Partition function of an Ising spin glass on a bipyramid over a 9-gon

Spins σ = ±1 on sites a to k have H = −ΣJσσ′ over 27 bonds.
J = 1: ab, ad, ae, ah, ai, bj, bk, ck, dk, hi, ik, jk
J = −1: ac, af, ag, aj, bc, cd, de, ef, ek, fg, fk, gh, gk, hk, ij
Bound ln Z at kT = 2.

Bounds are rounded outwards (lower ones down, upper ones up), and the gaps between them come from the printed numbers.

As a trial state, keep only the tree ac, ae, ah, ai, aj, bc, cd, ef, gh, jk. Correlations multiply along it, with t = tanh(1/2) = 0.4621, so the other bonds' J⟨σσ⟩ are: ab via c, t²; ad via c, t²; af via e, t²; ag via h, t²; bj via ca, −t³; bk via caj, −t⁴; ck via aj, t³; de via ca, −t³; dk via caj, −t⁴; ek via aj, t³; fg via eah, −t⁴; fk via eaj, −t⁴; gk via haj, −t⁴; hi via a, t²; hk via aj, t³; ij via a, t²; ik via aj, −t³. Gibbs–Bogoliubov adds (6t² − 5t⁴)/T to 11 ln 2 + 10 ln cosh(1/2), so ln Z ≥ 9.352. Retuning the tree's correlations gives 9.579, with ah moving most, to 0.83.

If a random tree contains each bond with probability ρ, then H is the mean of tree models with couplings J/ρ, and convexity bounds ln Z from above. With the three trees
ac, ad, ag, bk, ek, fg, gh, hi, hk, jk
ab, ae, af, ah, ai, bj, ck, de, dk, gk
aj, bc, bk, cd, ef, fk, gk, hi, ij, ik
equally likely, ln Z ≤ 11 ln 2 + 8 ln cosh(3/2) + 2 ln cosh(3/4) ≤ 14.985. Over all 632,025 spanning trees, ρ is the effective resistance: about 0.34 on ab, ac, ad, ae, af, ag, ah, ai, aj, bk, ck, dk, ek, fk, gk, hk, ik, jk; 112/265 on bc, bj, cd, de, ef, fg, gh, hi, ij. The unrounded values give 14.865.

Any n sites can hold Σρ ≤ n − 1, and within that limit the best ρ evens out |J|/ρ. The densest part is the whole graph, with Σ|J| = 27 for ten tree bonds. So ln Z ≤ 11 ln 2 + 10 ln cosh(27/20) ≤ 14.844, whatever the signs.

Splitting Z by the relative signs of some spins merges them into one, which feels the sum of their fields. Each line bounds one branch's ln Z with its own best ρ, after any constant ΣJσσ′/T among the merged spins.
a = k: field 2b + 2d − 2f − 2g + 2i; 10 ln 2 + 2 ln cosh(5/4) + 7 ln cosh(1) ≤ 11.2395
a = −k: field −2c + 2e + 2h − 2j; 10 ln 2 + 7 ln cosh(1) + 2 ln cosh(3/4) ≤ 10.4845
a = k = f: field 2b + 2d − e − 3g + 2i; −1 + 9 ln 2 + ln cosh(3/2) + 7 ln cosh(1) ≤ 9.1303
a = k = −f: field 2b + 2d + e − g + 2i; 1 + 9 ln 2 + 6 ln cosh(1) + 2 ln cosh(3/4) ≤ 10.3576
a = −k = f: field −2c + e − g + 2h − 2j; 9 ln 2 + 6 ln cosh(1) + 2 ln cosh(3/4) ≤ 9.3576
a = −k = −f: field −2c + 3e + g + 2h − 2j; 9 ln 2 + ln cosh(3/2) + 7 ln cosh(1) ≤ 10.1303
a = k = f = d: field 2b − c − 2e − 3g + 2i; 8 ln 2 + ln cosh(3/2) + 6 ln cosh(1) ≤ 9.0034
a = k = f = −d: field 2b + c − 3g + 2i; −2 + 8 ln 2 + ln cosh(3/2) + 5 ln cosh(1) ≤ 6.5696
a = k = −f = d: field 2b − c − g + 2i; 2 + 8 ln 2 + 4 ln cosh(1) + 2 ln cosh(3/4) ≤ 9.7969
a = k = −f = −d: field 2b + c + 2e − g + 2i; 8 ln 2 + 5 ln cosh(1) + 2 ln cosh(3/4) ≤ 8.2307
a = −k = f = d: field −3c − g + 2h − 2j; 8 ln 2 + ln cosh(3/2) + 5 ln cosh(1) ≤ 8.5696
a = −k = f = −d: field −c + 2e − g + 2h − 2j; 8 ln 2 + 5 ln cosh(1) + 2 ln cosh(3/4) ≤ 8.2307
a = −k = −f = d: field −3c + 2e + g + 2h − 2j; 8 ln 2 + ln cosh(3/2) + 6 ln cosh(1) ≤ 9.0034
a = −k = −f = −d: field −c + 4e + g + 2h − 2j; 8 ln 2 + ln cosh(2) + 4 ln cosh(1) + 2 ln cosh(3/4) ≤ 9.1219
The table sums Z over these branches and those of further splits, giving each its own retuned tree for the lower bound. The spins are picked greedily for the upper bound, in an untimed search. Gaps are relative to ln Z − 11 ln 2, which by enumeration is 2.762.
spins merged | ln Z ≥ | ln Z ≤ | gap | time
ak | 10.062 | 11.625 | 57% | 0.09 s
akf | 10.157 | 11.257 | 40% | 0.2 s
akfd | 10.227 | 10.949 | 26% | 0.2 s
akfdb | 10.294 | 10.766 | 17% | 0.4 s
akfdbi | 10.350 | 10.544 | 7.0% | 0.7 s
akfdbig | 10.386 | 10.387 | 0.036% | 0.1 s

Of 18 rings of 3 bonds, 10 are frustrated; of 54 rings of 4 bonds, 30 are frustrated. Enumeration gives the levels −13 (×12), −11 (×34), −9 (×82), −7 (×128), … and ln Z = 10.387. Bethe's choice ρ = 1 gives 10.868, which the bounds already show to be too high. At other temperatures, without branching, ln Z is bounded as follows.
T | tree ≥ | exact | reweighted ≤
8 | 7.71 | 7.83 | 8.19
4 | 8.05 | 8.41 | 9.75
1 | 15.33 | 15.92 | 27.74
1/2 | 28.10 | 28.54 | 54.70